Searching for the best lower bound from a fixed number of operators: 8 electrons in 6 orbitals of nitrosamine with its N1–H5 bond stretched to 1.15 Å

Nitrosamine (H₂N₂O, SMILES NN=O, with its heavy atoms numbered from the left), with its N1–H5 bond stretched from 1.01 to 1.15 Å. It lies in the xy plane. Bond lengths in Å: N1–N2 1.31. We keep 8 electrons in 6 atom-centred combinations of RHF/6-31G* orbitals, and freeze the other 16. They are 1 = sp(N1→N2), 2 = sp(N2→N1), 3 = sp(N1→H5), 4 = s(H5), 5 = p(O), 6 = pz(N1).

Let a_p and b_p remove an up and a down electron from orbital p, and E_pq = a_p†a_q + b_p†b_q. Then H = Σ h_pq E_pq + ½ Σ (pq|rs) (E_pq E_rs − δ_qr E_ps) is defined by these rounded integrals, with h_pq = h_qp and (pq|rs) = (qp|rs) = (rs|pq). Any others are set to zero. That can drop small repulsion integrals, apart from their mean field, which we add to h. With that and the rounding, this H is only a model of the active space. Energies are in millihartree.
h11 = −4215, h22 = −3659, h33 = −4070, h44 = −2631, h55 = −2827, h66 = −3703, h12 = −623, h13 = −162, h14 = −81, h15 = 21, h23 = −33, h24 = −35, h25 = −77, h34 = −311, h35 = 2, h45 = −4
(11|11) = 952, (11|22) = 588, (11|33) = 726, (11|44) = 367, (11|55) = 274, (11|66) = 656, (22|22) = 977, (22|33) = 419, (22|44) = 265, (22|55) = 375, (22|66) = 464, (33|33) = 922, (33|44) = 493, (33|55) = 224, (33|66) = 623, (44|44) = 773, (44|55) = 163, (44|66) = 354, (55|55) = 797, (55|66) = 261, (66|66) = 594
(12|12) = 19, (13|13) = 64, (14|14) = 6, (16|16) = 66, (23|23) = 7, (25|25) = 4, (26|26) = 17, (34|34) = 14, (36|36) = 59, (46|46) = 4
(11|12) = 28, (11|13) = 22, (11|14) = 26, (11|15) = −4, (11|24) = −4, (11|25) = −14, (11|34) = −27, (11|35) = 8, (11|45) = −2, (22|12) = 25, (22|13) = 19, (22|14) = 17, (22|15) = −3, (22|23) = −36, (22|24) = −11, (22|25) = −26, (22|34) = −7, (33|12) = −8, (33|13) = 24, (33|14) = 5, (33|23) = 24, (33|25) = −8, (33|34) = −3, (33|35) = 13, (33|45) = −2, (44|12) = −2, (44|13) = 11, (44|14) = −19, (44|23) = 13, (44|24) = −2, (44|25) = −4, (44|34) = 21, (44|35) = 5, (44|45) = −3, (55|12) = −2, (55|13) = −4, (55|14) = 8, (55|15) = 8, (55|23) = −16, (55|25) = 2, (55|34) = −4, (55|45) = −3, (66|12) = 8, (66|13) = 11, (66|14) = 14, (66|23) = 6, (66|24) = −2, (66|25) = −8, (66|34) = −11, (66|35) = 5
(12|13) = 5, (12|14) = 2, (12|23) = −3, (12|25) = −2, (13|14) = −7, (13|23) = −5, (13|25) = −2, (13|34) = 3, (13|35) = 2, (14|34) = −3, (16|26) = 12, (16|36) = 29, (16|46) = 4, (26|36) = 5, (26|46) = 2, (36|46) = 4

E₀ is the lowest energy of this finite-basis H for 8 electrons with total spin 0. ⟨H⟩ is linear in the moments γ_pq = ⟨E_pq⟩ and Γ(pq|rs) = ⟨E_pq E_rs⟩ − δ_qr γ_ps, the spin-free one- and two-electron reduced density matrices (RDMs). As H is real, we can take the state to be real, with γ_pq = γ_qp and Γ(pq|rs) = Γ(rs|pq) = Γ(qp|sr). Minimizing ⟨H⟩ over all values of the moments that meet a chosen set of necessary conditions is a semidefinite program, and gives a lower bound (the variational 2-RDM method, or bootstrap).

Our operators are the excitations E_pq, the triplet excitations M_pq = √6 b_p†a_q, the singlet pairs S_pq = b_q a_p + b_p a_q, the triplet pairs T_pq = √6 a_q a_p, the hole pairs S† and T†, and c_p = √2 a_p and c†. The square roots only clear fractions. Averaging a state over all directions of its spin leaves γ and Γ unchanged, so we always do so, for trial states too. Then γ and Γ determine the averages of our operators' products. Normal ordering gives
⟨E_pq†E_rs⟩ = δ_pr γ_qs + Γ(qp|rs)
⟨M_pq†M_rs⟩ = 3δ_pr γ_qs − Γ(qp|rs) − 2Γ(qs|rp)
⟨S_pq†S_rs⟩ = Γ(pr|qs) + Γ(ps|qr)
⟨T_pq†T_rs⟩ = Γ(pr|qs) − Γ(ps|qr)
For holes, add 2δ_pq w_rs + 2δ_rs w_pq − δ_ps w_rq − δ_rq w_ps to each Γ(pq|rs), where w = δ − γ.

The N-representability conditions that we impose are:
- Sum rules, two for the number of electrons and one for the total spin: Σ γ_pp = 8, Σ_r Γ(pq|rr) = 7γ_pq and Σ_r Γ(pr|rq) = −2γ_pq.
- Box bounds: 0 ≤ γ_pp ≤ 2, 0 ≤ Γ(pp|qq) ≤ 4, and any other γ is within ±1 and Γ within ±2.
- ⟨A†A⟩ ≥ 0 for each single operator A above.
- The square O†O has ⟨O†O⟩ ≥ 0 for every real combination O of the operators in a chosen basis, so that their moment matrix ⟨A†B⟩ is positive semidefinite. It has a block for each type of operator, and the constant 1 counts as type E. Complete blocks give the P (S, T), Q (S†, T†) and G (E, M) conditions.

This H is small enough to diagonalize, so we do that first. To make a trial state, we take the main kets of the exact lowest state, and optimize and round their amplitudes. This trial state, which we don't normalize, gives an upper bound. In its kets, pq creates the singlet pair a_p†b_q† + a_q†b_p†, and pp creates a_p†b_p†.
ψ = 200|12 33 55 66⟩ + 185|12 34 55 66⟩ + 174|22 33 55 66⟩ + 169|11 33 55 66⟩ + 167|11 34 55 66⟩ + 147|22 34 55 66⟩ + 104|12 44 55 66⟩ + 103|11 44 55 66⟩ + 76|22 44 55 66⟩ − 38|15 22 33 66⟩ − 36|15 22 34 66⟩ + 35|11 25 34 66⟩ + 33|11 25 33 66⟩ + 23|11 25 44 66⟩ − 22|15 22 44 66⟩ + 17|22 33 45 66⟩ + 16|12 33 45 66⟩ − 15|24 33 55 66⟩ + 13|11 33 45 66⟩ − 13|14 33 55 66⟩ − 11|12 35 44 66⟩ − 10|22 35 44 66⟩ − 9|11 35 44 66⟩ − 6|11 22 33 55⟩ − 5|11 22 34 55⟩ + 5|11 22 34 66⟩ − 5|11 22 55 66⟩ + 5|13 24 55 66⟩ + 5|23 44 55 66⟩ + 4|11 22 33 66⟩ − 4|13 22 55 66⟩ + 4|13 44 55 66⟩ − 4|33 44 55 66⟩ + 3|11 22 44 66⟩ − 3|11 33 44 55⟩ − 3|12 33 44 55⟩ − 3|14 25 33 66⟩ + 2|14 22 33 55⟩ − 2|14 22 33 66⟩
Its energy is U ≈ −17928.011, and its correlation energy, counted from the determinant of its most occupied natural orbitals, is 37. The orbitals hold 1.05, 0.98, 1.25, 0.76, 1.95 and 2.00 electrons, each rounded separately. By the gap we mean U minus the lower bound, and by a gain or loss a rise or fall of the lower bound. We also solve with complete blocks beforehand, and use that bound and E₀ to judge our progress and decide when to stop.

We start with the operators that act only within orbitals {1, 2, 3, 4}:
Block E: 1, E11, E12, E13, E14, E21, E22, E23, E24, E31, E32, E33, E34, E41, E42, E43, E44
Block M: M11, M12, M13, M14, M21, M22, M23, M24, M31, M32, M33, M34, M41, M42, M43, M44
Block S: S11, S12, S13, S14, S22, S23, S24, S33, S34, S44
Block S†: S11†, S12†, S13†, S14†, S22†, S23†, S24†, S33†, S34†, S44†
Block T: T12, T13, T14, T23, T24, T34
Block T†: T12†, T13†, T14†, T23†, T24†, T34†
Block c: all but c5 and c6
Block c†: all but c5† and c6†
The bound is then −19490.

We may add 8 operators, and want the smallest gap. We first choose them greedily. At each step we look for single operators or small groups that would rule out the current minimizer, and shortlist them, mainly by cheap estimates that use ψ. We try each candidate by solving again, and keep the one that raises the bound most per operator. Those that we show or work through are picked afterwards: the winner, and a sample that favours large gains and violations. Choices are made before rounding, and ties or very near ties are broken arbitrarily. Gains, losses and computed bounds follow from the rounded gaps, so a very small gain or loss shows as zero. Moments, matrix entries, weights and other diagnostics are each rounded from unrounded values, so they can disagree in the last digits, or show as zero when small. Numbers are computed in floating point unless they are called proved. Proved bounds are rounded outwards, and the windows between them come from the printed numbers, as do percentages. By the minimizer we mean the optimal moments, taken near their analytic centre if they aren't unique.

The dual solution is a certificate: it writes ⟨H⟩ as the bound plus nonnegative terms, such as weighted squares. A term's slack is its value in ψ, so the slacks add up to the gap and show where the bound, or ψ, falls short. In a tight certificate, an operator's square can therefore have a large weight only if the operator nearly annihilates ψ. A certificate's split into squares isn't unique, so squares that we quote in different places can come from different splits. In tables, O combines the new operators, and perhaps some already in the basis, so that its square has a negative average at the minimizer.

Step 1. The gap is 1562. We try 30 candidates, and show 9.
Terms with most slack, taking at most one from each block: 210(1 − γ25) has 167; 66(2 + Γ(16|16)) has 131.
The off-diagonal moments that lower the minimizer's energy most, relative to ψ, are Γ(16|16) = −2 (−0.01 in ψ; coefficient 66 in ⟨H⟩, counting every term with this moment), γ25 = 1 (0.20 in ψ; coefficient −154 in ⟨H⟩) and Γ(36|36) = −2 (0.00 in ψ; coefficient 59 in ⟨H⟩).
add | O | ⟨O†O⟩ | in ψ | gain
E16, E61, E63 | E61 + E63 + 0.9 E16 | −10 | 0.7 | 355
E55 | E55 − 0.8 E13 − 0.8 E23 − 0.8 E41 + 0.8 E42 | −8.8 | 3.8 | 181
E55, E66 | E13 + E23 − E55 + E66 | −16 | 0.1 | 181
M25 | M25 + 0.9 M12 + 0.8 M21 | −17 | 2.1 | 28
M55 | M55 + 0.7 M13 + 0.7 M23 | −17 | 0.2 | 264
M66 | M66 − 0.7 M13 − 0.7 M23 | −17 | <0.1 | 264
S15 | S15 − 0.7 S22 + 0.7 S33 | −9.1 | 1.9 | 16
S66 | S66 + 0.8 S24 + 0.8 S44 + 0.7 S22 | −14 | 4.8 | 370
S66† | S66† + 0.7 S34† + 0.7 S44† | −11 | <0.1 | 514
We keep S66†, which puts a singlet pair into pz(N1). To see why S66† and S11† go together, note that S66†|11 22 34 55⟩ = S11†|22 34 55 66⟩. These kets have amplitudes −5 and 147 in ψ, so they cancel in S66† + 0.034 S11†. Its square averages to 0.00041 in ψ, against 0.0011 for S66† alone. The new certificate has S66† in the square of S66† + 0.08 S11† + 0.07 S33† + 0.07 S13† + …, with weight 219, and its cross terms with S66† supply all of the coefficient 66 of Γ(16|16) in ⟨H⟩.

Step 2. The gap is 1048. We try 30 candidates, and show 11.
Slack in each block or other part of the certificate, leaving out any that rounds to zero: box bounds 1010, single operators 15, E 5, M 16, S† 1, T† 1.
Terms with most slack: 210(1 − γ25) has 167; 48(2 + Γ(16|63)) has 95.
Off the diagonal, the energy is lowered most by γ25 = 1 (0.20 in ψ; coefficient −154 in ⟨H⟩), Γ(16|63) = −2 (−0.03 in ψ; coefficient 58 in ⟨H⟩), Γ(22|25) = 2 (0.11 in ψ; coefficient −52 in ⟨H⟩) and Γ(23|55) = 2 (0.05 in ψ; coefficient −32 in ⟨H⟩).
The minimizer has Γ(13|53) = −2 (0.00 in ψ; coefficient 4 in ⟨H⟩), γ33 = 1.26, γ55 = 2.00, Γ(11|33) = 1.26, Γ(13|31) = −0.66, Γ(33|55) = 2.53 and Γ(35|53) = −1.26. For O = M13 − M35,
⟨O†O⟩ = [3γ33 − 2Γ(11|33) − Γ(13|31)] + [3γ55 − 2Γ(33|55) − Γ(35|53)] + 6Γ(13|53) = 1.92 + 2.20 − 12.00 = −7.88, against 4.0 in ψ.
Adding M35 would constrain γ25, Γ(33|35), Γ(11|35), Γ(35|44) and 8 more, whose box-bound terms have slack 167 + 51 + 31 + 19 + 67 = 335. It gains 30.
Other candidates:
add | O | ⟨O†O⟩ | in ψ | gain
E25, E52, E55 | E22 − E25 − 0.9 E52 − 0.5 E55 | −15 | 1.3 | 658
E52 | E52 − 0.9 E31 | −3.3 | 0.31 | 347
E53 | E53 + 0.9 E31 | −3.3 | 0.35 | 121
E55 | E55 − 0.8 E13 − 0.8 E23 − 0.8 E41 + 0.8 E42 | −8.8 | 3.8 | 182
M55 | M55 + 0.7 M13 + 0.7 M23 | −17 | 0.2 | 264
M66 | M66 − 0.7 M13 − 0.7 M23 | −17 | <0.1 | 264
S35 | S13 + 0.9 S35 | −5.6 | 1.4 | 56
S25†, S35†, S55† | S25† + S55† − 0.8 S35† | −24 | 0.1 | 175
c5 | c4 − 0.8 c3 − 0.7 c5 | −1.5 | 0.81 | 96
c5† | c5† − 0.7 c3† | −1.0 | 0.32 | 288
We keep E52, which moves an electron from sp(N2→N1) to p(O). Note that E52|15 22 34 66⟩ = −|12 34 55 66⟩. These kets have amplitudes −36 and 185 in ψ, so they cancel in E52 − 0.19. Its square averages to 0.022 in ψ, against 0.064 for E52 alone. The new certificate has E52 in the square of E52 − 0.06 E22 − 0.04 E11 − 0.14 + …, with weight 446, and its cross terms with E52 supply −126 of the coefficient −154 of γ25 in ⟨H⟩.

Step 3. The gap is 701. We try 30 candidates, and show 8.
Terms with most slack: 35(2 + Γ(16|63)) has 69; 30(2 − Γ(13|55)) has 58.
Off the diagonal, the energy is lowered most by Γ(16|63) = −2 (−0.03 in ψ; coefficient 58 in ⟨H⟩), Γ(23|55) = 2 (0.05 in ψ; coefficient −32 in ⟨H⟩), Γ(14|66) = −2 (−0.09 in ψ; coefficient 28 in ⟨H⟩) and Γ(33|35) = −2 (−0.05 in ψ; coefficient 26 in ⟨H⟩).
The minimizer has Γ(23|66) = −2 (0.05 in ψ; coefficient 12 in ⟨H⟩), Γ(13|66) = −1.98 (0.06 in ψ; coefficient 22 in ⟨H⟩), γ33 = 1.28, γ66 = 1.99, Γ(13|31) = −0.67, Γ(13|32) = −0.61, Γ(23|32) = −0.63 and Γ(66|66) = 1.98. For O = E13 + E23 + 0.7 E66,
⟨O†O⟩ = [γ33 + Γ(13|31)] + [γ33 + Γ(23|32)] + 0.49[γ66 + Γ(66|66)] + 2Γ(13|32) + 1.4Γ(13|66) + 1.4Γ(23|66) = 0.61 + 0.65 + 1.95 − 1.22 − 2.77 − 2.80 = −3.58, against 2.1 in ψ.
Adding E66 would constrain Γ(23|66), Γ(25|66), Γ(14|66), Γ(24|66) and Γ(34|66), whose box-bound terms have slack 37 + 32 + 23 + 8 + 2 = 102. It gains 212.
Other candidates:
add | O | ⟨O†O⟩ | in ψ | gain
E53 | E52 − E53 | −3.8 | 0.12 | 136
E55 | E55 − 0.8 E13 − 0.8 E23 − 0.8 E31 − 0.7 E41 | −8.5 | 3.7 | 212
M15 | M11 + 0.9 M15 | −10 | 3.5 | 37
M55 | M55 + 0.7 M13 + 0.7 M23 | −17 | 0.2 | 265
M66 | M66 − 0.7 M13 − 0.7 M23 | −17 | <0.1 | 265
S15† | S15† − 0.9 S11† | −9.0 | 0.34 | 42
T25† | T12† + T25† | −6.0 | 0.03 | 65
We keep M55, which flips the spin in p(O). The sum M11 + M22 + M55 is √6 times the spin-lowering operator of sp(N1→N2), sp(N2→N1) and p(O) together, whose spins largely cancel: its square averages to 0.029 in ψ, against 0.14 for M55 alone. The new certificate has M55 in the square of M22 + 0.8 M55 + 0.58 M33 + 0.34 M11 + …, with weight 145.

Step 4. The gap is 436. We try 26 candidates, and show 7.
Slack by part: box bounds 410, single operators 2, E 19, M 2, S† 2, T† 1.
Off the diagonal, the energy is lowered most by Γ(23|55) = 2 (0.05 in ψ; coefficient −32 in ⟨H⟩), Γ(14|66) = −2 (−0.09 in ψ; coefficient 28 in ⟨H⟩), Γ(33|35) = −2 (−0.05 in ψ; coefficient 26 in ⟨H⟩) and Γ(13|66) = −1.88 (0.06 in ψ; coefficient 22 in ⟨H⟩).
The minimizer has Γ(14|66) = −2 (−0.09 in ψ; coefficient 28 in ⟨H⟩), Γ(23|66) = −2 (0.05 in ψ; coefficient 12 in ⟨H⟩), γ33 = 1.27, γ44 = 0.75, γ66 = 1.99, Γ(14|32) = −0.45, Γ(14|41) = −0.36, Γ(23|32) = −0.63 and Γ(66|66) = 1.99. For O = E14 + 0.9 E23 + 0.7 E66,
⟨O†O⟩ = [γ44 + Γ(14|41)] + 0.81[γ33 + Γ(23|32)] + 0.49[γ66 + Γ(66|66)] + 1.8Γ(14|32) + 1.4Γ(14|66) + 1.26Γ(23|66) = 0.39 + 0.52 + 1.95 − 0.81 − 2.80 − 2.52 = −3.27, against 2.0 in ψ.
Adding E66 would constrain Γ(25|66), Γ(23|66), Γ(14|66) and Γ(34|66), whose box-bound terms have slack 32 + 30 + 15 + 2 = 79. It gains 140.
Other candidates:
add | O | ⟨O†O⟩ | in ψ | gain
E15 | E15 + 0.9 E44 − 0.6 E11 | −3.8 | 1.5 | 30
E53 | E53 + 0.7 E31 + 0.6 E13 | −4.8 | 0.57 | 185
M15 | M11 + 0.9 M15 | −10 | 3.5 | 58
M51 | M51 + 0.6 M11 − 0.6 M33 | −13 | 1.6 | 57
M53 | M53 + M55 | −12 | 0.2 | 78
c5† | c5† − 0.7 c3† | −1.0 | 0.32 | 86
We keep E53, which moves an electron from sp(N1→H5) to p(O). Since E53 puts an electron into the nearly full p(O), it nearly annihilates ψ, and its square averages to only 0.033 there. The new certificate has E53 in the square of E53 + 0.3 E52 + 0.1 E33 + 0.06 E11 + …, with weight 132, and its cross terms with E53 supply all of the coefficient 26 of Γ(33|35) in ⟨H⟩.

Step 5. The gap is 250.5. We try 30 candidates, and show 9.
Slack by part: box bounds 203, single operators 1, E 38, M 4, S† 4, T† 1.
Terms with most slack: 22(2 + Γ(15|55)) has 40; 20(2 − Γ(25|66)) has 32.
(a) The minimizer has Γ(11|15) = 2 (−0.10 in ψ; coefficient −8 in ⟨H⟩), γ11 = 1.02, γ15 = −0.73, γ55 = 1.90, Γ(11|11) = 0.43, Γ(11|55) = 1.96 and Γ(15|51) = −1.00. For O = M11 + 0.9 M15,
⟨O†O⟩ = [3γ11 − 3Γ(11|11)] + 0.81[3γ55 − 2Γ(11|55) − Γ(15|51)] + 1.8[3γ15 − 3Γ(11|15)] = 1.77 + 2.25 − 14.74 = −10.72, against 3.5 in ψ.
Adding M15 would constrain Γ(15|55), Γ(15|44), Γ(14|51), Γ(15|33) and 2 more, whose box-bound terms have slack 40 + 11 + 11 + 11 + 11 = 84. It gains 49.8.
(b) For O = S15† − 0.9 S11†,
⟨O†O⟩ = [2 − γ11 − γ55 + Γ(11|55) + Γ(15|51)] + 0.81[4 − 4γ11 + 2Γ(11|11)] − 1.8[2Γ(11|15) − 2γ15] = 0.04 + 0.63 − 9.83 = −9.16, against 0.34 in ψ.
Adding S15† would constrain Γ(14|51), Γ(11|45) and Γ(11|15), whose box-bound terms have slack 11 + 7 + 4 = 22. It gains 38.2.
(c) The minimizer has Γ(13|55) = 2 (0.06 in ψ; coefficient −8 in ⟨H⟩), Γ(14|55) = 1.92 (−0.08 in ψ; coefficient 16 in ⟨H⟩), Γ(13|31) = −0.66, Γ(13|41) = −0.47, Γ(14|41) = −0.34 and Γ(55|55) = 1.80. For O = E31 + 0.9 E41 − 0.7 E55,
⟨O†O⟩ = [γ11 + Γ(13|31)] + 0.81[γ11 + Γ(14|41)] + 0.49[γ55 + Γ(55|55)] + 1.8Γ(13|41) − 1.4Γ(13|55) − 1.26Γ(14|55) = 0.36 + 0.55 + 1.81 − 0.85 − 2.80 − 2.42 = −3.35, against 1.9 in ψ.
Adding E55 would constrain Γ(24|55), Γ(13|55) and Γ(12|55), whose box-bound terms have slack 12 + 2 + 1 = 15. It gains 96.1.
Gains from other candidates: E66 → 96.1; M45 → 12.0; M51 → 41.2; M53 → 57.0; M54 → 22.3; T25† → 41.8.
We keep E55, which counts the electrons in p(O).

Steps 6 to 8, showing only what we keep:
step | gap | add | O | ⟨O†O⟩ | in ψ | gain
6 | 154.4 | E51 | E51 − 0.7 E11 + 0.6 E55 | −5.6 | 0.18 | 88.6
7 | 65.8 | E25 | E52 + 0.8 E25 | −2.4 | 0.74 | 34.0
8 | 31.8 | E54 | E54 + 0.7 E22 − 0.6 E33 | −4.3 | 0.31 | 22.2

With 8 operators added, the bound is −17937.61 and the gap is 9.60.

Later choices can make earlier ones redundant, so we next try swaps. We take out each of the added operators in turn, try up to 20 likely others in its place, and list the best of them. For up to seven rounds we make the best swap, unless it gains very little. After the first round, a table may show only the best swap and a random sample of the others.

Swap 1. The gap is 9.60.
take out | gap without it | put in | gap then
E25 | 39.9 | M52 | 15.60
E51 | 69.9 | M51 | 12.22
E52 | 142.7 | M25 | 19.77
E53 | 110.4 | M53 | 13.53
E54 | 31.8 | M54 | 12.19
E55 | 107.0 | E66 | 9.60
M55 | 15.17 | T45† | 4.94
S66† | 524 | S66 | 157.3
Without M55, the minimizer has γ35 = −0.21 (−0.07 in ψ; coefficient 4 in ⟨H⟩). For A = T34† and B = T45†,
⟨A†A⟩ = 6 − 3γ33 − 3γ44 + Γ(33|44) − Γ(34|43) = 0.00
⟨A†B⟩ = 3γ35 + Γ(34|45) − Γ(35|44) = −0.44, ⟨B†B⟩ = 6 − 3γ44 − 3γ55 + Γ(44|55) − Γ(45|54) = 0.10
So O = A + 0.9B has ⟨O†O⟩ = −0.71, against 0.054 in ψ.
We swap M55 for T45†.

Swap 2. The gap is 4.94.
Terms with most slack: the square of E52 − 0.72 E44 + 0.64 E22 + 0.59 E54 + … with weight 31 has 0.8; the square of S66† + 0.27 S33† + 0.19 S34† + 0.15 S11† + … with weight 159 has 0.6; the square of M21 − 0.98 M12 − 0.93 M22 + 0.76 M11 + … with weight 44 has 0.30.
take out | gap without it | put in | gap then
E25 | 23.49 | M52 | 13.29
E51 | 221.5 | M55 | 64.6
E52 | 89.6 | M55 | 35.1
E53 | 254.5 | M55 | 110.4
E54 | 68.8 | M55 | 31.8
E55 | 278.9 | E66 | 4.94
S66† | 520 | S66 | 152.9
T45† | 15.17 | M53 | 5.43
These swaps would gain very little, if anything, so we stop.

A greedy search favours the blocks that it has already opened. So for each block that lacks more than 6 operators at the start, we also try filling it first, and using the others only once it stops gaining. In both stages we undo any last steps that gain little per operator. These are the operators picked, with the gap after each:
Block E first: E52 → 1214; E55 → 1003; E53 → 853; E51 → 633; E54 → 576; E16, E26 and E61 → 401.
Block M first: M55 → 1298; M15, M25 and M51 → 800; M53 → 696; M52 → 580; M36 and M63 → 466.
Block S first: S66 → 1192; S25 → 1117; S35 → 1028; S15 → 898; S45 → 837; S55 → 784; S26 and S56 → 742.
Block S† first: S66† → 1048; S25†, S35† and S55† → 873; S15† → 663; S45† → 588; S36† and S56† → 540.
Block T first: T35 → 1555; T15 → 1530; T45 → 1486; T16, T26 and T56 → 1427; T36 and T46 → 1383.
Block T† first: T26† and T46† → 1546; T16† → 1523; S66† → 1008; E52 → 663; M55 → 407; E53 → 222.0; E55 → 154.3.
We also try a beam search, with a tighter shortlist. It extends each basis by only its most promising candidates, and keeps the best four such bases of each size, counting those with equal gaps as one. It picks these, with the gap after each: S66† → 1048; E52 → 701; E55 → 489; E53 → 339; E51 → 119.2; E54 → 61.8; E25 → 15.17; T45† → 4.94.

We can also work downwards, by completing blocks and then repeatedly dropping the new operators that the certificate needs least, until few enough are left:
blocks completed | new operators | gap with them all | left after pruning | gap
E | 20 | 6.43 | E16, E25, E36, E52, E53, E55, E61, E63 | 320
M | 20 | 6.04 | M16, M35, M36, M51, M52, M53, M61, M63 | 480
all | 84 | 1.518 | E25, E35, E55, M15, M52, M55, S25†, S66† | 35.7
We also try completing block S, block S†, block T or block T†, but even that doesn't beat the greedy choice, so we don't prune them.

The best choice that we kept is E25, E51, E52, E53, E54, E55, S66† and T45†, with a gap of 4.94 against the greedy 9.60. It has 7 operators in common with the greedy choice.

Completing every block, which gives all of P, Q and G, would leave a gap of 1.518. Adding the T1 and T2 conditions as well, ⟨O†O + OO†⟩ ≥ 0 for every cubic O, would leave 0.515.

The sum-of-squares certificate for the conditions that we chose, rounded to rational numbers and verified in exact arithmetic, proves E₀ ≥ −17932.96. These are some of its main squares:
weight | operator | slack
570 | E22 + 0.45 E12 − 0.45 E21 − 1.46 + … | 0.56
238 | E44 + 0.72 E34 − 0.37 E43 − 0.7 + … | 0.22
70 | E11 − 0.53 E13 − 0.43 E12 − 0.81 + … | 0.21
55 | S33† + 0.79 S34† + 0.31 S11† + 0.23 S12† + … | 0.11
48 | M21 − 0.87 M12 − 0.82 M22 + 0.79 M11 + … | 0.28
46 | S34 − 0.84 S44 − 0.49 S33 + 0.24 S12 + … | 0.11
The operator E22 − E21 takes an electron from the antibonding combination of sp(N2→N1) and sp(N1→N2), φ2 − φ1 (where φ_p is orbital p), which holds only 0.05 electrons. So its square averages to only 0.089 in ψ, against 1.4 for E22 alone.

With the trial state, we have proved −17932.96 ≤ E₀ ≤ −17928.01, a window of 4.95, or 13% of ψ's correlation energy. Our earlier diagonalization gave E₀ ≈ −17928.52, so the lower bound is off by 4.44 and the upper by 0.51.